Two protons and four neutrons in the 0d5/2 shell with a delta force: bounds on the lowest I = 0, T = 1 level

Two protons and four neutrons occupy one j = 5/2 orbit, a finite basis of 12 states, as in the simplest model of ²²Ne on a ¹⁶O core. In MeV,
H = −2 n₀ − 0.54 n₁ − 0.46 n₂ − 0.3 n₃ − 0.19 n₄ − 0.48 n₅,
where n_J counts the pairs of angular momentum J = 0, …, 5 (isospin 1 for even J, 0 for odd). The pair energies are those of an attractive contact force whose spin-triplet strength is 0.5 times its singlet strength, scaled and rounded. Bound E, the lowest of the two levels with total spin I = 0 and isospin T = 1.

Bounds are rounded outwards (lower ones down, upper ones up), and the certificate's collected terms down. Gaps and percentages come from the printed numbers.

⟨H⟩ depends only on the mean n_J ≥ 0, so minimizing it under any conditions that every state obeys bounds E from below. There are 6·5/2 = 15 pairs, so E ≥ 15·(−2) = −30. Written as a sum over pairs, T² fixes Y = n₀ + n₂ + n₄ at T(T + 1)/2 + 3·6·4/8 = 10. Likewise I² fixes X = 2 n₁ + 6 n₂ + 12 n₃ + 20 n₄ + 30 n₅ at I(I + 1) + 6·4·j(j + 1) = 210. These sum rules give −16.97, at n₀ = 7, n₄ = 3 and n₅ = 5.

The square of the rank-k multipole operator (k = 2, …, 5) can't be negative. Recoupled into pairs, it is G_k = 6 + 2 Σ R_k(J) n_J ≥ 0, with R_k(J) = −6(−1)^J{5/2 5/2 J; 5/2 5/2 k} (a 6j symbol). The isovector one (k ≥ 1) is G′_k = 18 + 2 (Σ_(J even) − 3 Σ_(J odd)) R_k(J) n_J ≥ 0. The SO(5) quasi-spin Casimir gives n₀ = [(6 − v)(12 − v)/4 + t(t + 1) − 2]/6 at seniority v and reduced isospin t. State counting allows (v, t) = (0, 0) and (4, 0), with n₀ = 8/3 and 1/3, so 1/3 ≤ n₀ ≤ 8/3.

Of these 11 inequalities the minimum violates five. Each step imposes the violated one that raises the bound most. Only the closest runners-up are named, and bounds come from the unrounded minima.
1. Imposing n₀ ≤ 8/3 gives E ≥ −10.80, at n₀ = 8/3, n₂ = 130/21, n₄ = 8/7 and n₅ = 5. In its place, G₅ (which was −8.1) would give −12.14, G₃ (which was −9.5) would give −13.18 and G′₁ (which was −17) would give −13.77.
2. G₅ = 6 − (462 n₀ − 330 n₁ + 165 n₂ − 55 n₃ + 11 n₄ − n₅)/231 is −3.79 there. Imposing G₅ ≥ 0 gives E ≥ −10.14, at n₀ = 8/3, n₁ = 125/91, n₂ ≈ 3.443, n₄ = 354/91 and n₅ = 330/91. In its place, G′₁ (which was −17) would give −10.18.
Now all 11 hold. For a certificate, subtract the conditions with rounded multipliers, collect terms, and give all 15 pairs the lowest coefficient:
H ≥ H − 1.25 (8/3 − n₀) − 0.174 G₅ − 0.409 (Y − 10) − 0.011 (X − 210)
≥ 2.0226 − 0.8110 n₀ − 0.8106 n₁ − 0.8108 n₂ − 0.4735 n₃ − 0.8108 n₄ − 0.8108 n₅
≥ 2.0226 − 15·0.8110 ≥ −10.15. The unrounded certificate, which isn't printed, proves the stronger −10.14.
Leaving out one group at a time, the linear program falls to −10.18 without the odd-rank G_k, and can spare seniority, the G′_k or the even-rank G_k.

Trial states in this sector bound E from above. The one of seniority 0, with n_J ≈ 2.67, 0.71, 2.62, 1.67, 4.71, 2.62, gives E ≤ −9.57. One of greatest G₂, with n_J ≈ 2.20, 1.22, 3.52, 0.70, 4.28, 3.08, gives E ≤ −9.18. The best I = 0, T = 1 vector in 29 determinants (7 ms), with n_J ≈ 2.64, 0.83, 2.78, 1.39, 4.58, 2.78, gives E ≤ −9.6245. The best vector's excess of 0.5255 MeV over −10.15 comes from the certificate's terms (multiplier times value in the unrounded state), led by 0.3375·1.39 for n₃ (89%) and 1.25·0.0297 for (8/3 − n₀) (7%). The other 4% is rounding and smaller terms.

For O of the form a†a†a† (T1) or a†a†a (T2), the three-body terms of O†O + OO† ≥ 0 cancel, which leaves 25 matrix conditions on the n_J, of size ≤ 6. Step 2 violates 14, above all T2 at rank 1/2 and isospin 1/2. That one implies −73 n₀ − 129 n₁ + 139 n₂ + 240 n₃ − 68 n₄ − 7 n₅ ≥ 0, where step 2 has −183, and this cut alone gives −9.82. With all 25, a minimum (uncertified) has n_J ≈ 2.63, 0.85, 2.81, 1.35, 4.56, 2.80.
conditions | E ≥ | gap | time
sum rules | −16.97 | 211% | <1 ms
linear program | −10.14 | 15% | <1 ms
+ T1 | −9.83 | 5.9% | 10 ms
+ T2 | −9.6324 | 0.23% | 20 ms
Gaps to the upper bound are shares of the 3.4750 MeV of binding below −6.1495, the mean energy of all T = 1 states. So −9.6324 ≤ E ≤ −9.6245 MeV, with the lower bound from the T2 row, whose own certificate isn't printed.

Adding ⟨H⟩ ≤ −9.62 and extremizing each n_J encloses its mean in the true lowest state.
J | linear program | + T1, T2
0 | 2.27 to 2.67 | 2.59 to 2.66
1 | 0.76 to 1.61 | 0.78 to 0.92
2 | 2.68 to 4.16 | 2.71 to 2.92
3 | 0.00 to 1.54 | 1.20 to 1.50
4 | 3.56 to 4.66 | 4.49 to 4.64
5 | 2.69 to 3.71 | 2.72 to 2.88
An average state of this isospin has n₀ = 2/3, so the lowest one has at least 3.8 times as many J = 0 pairs.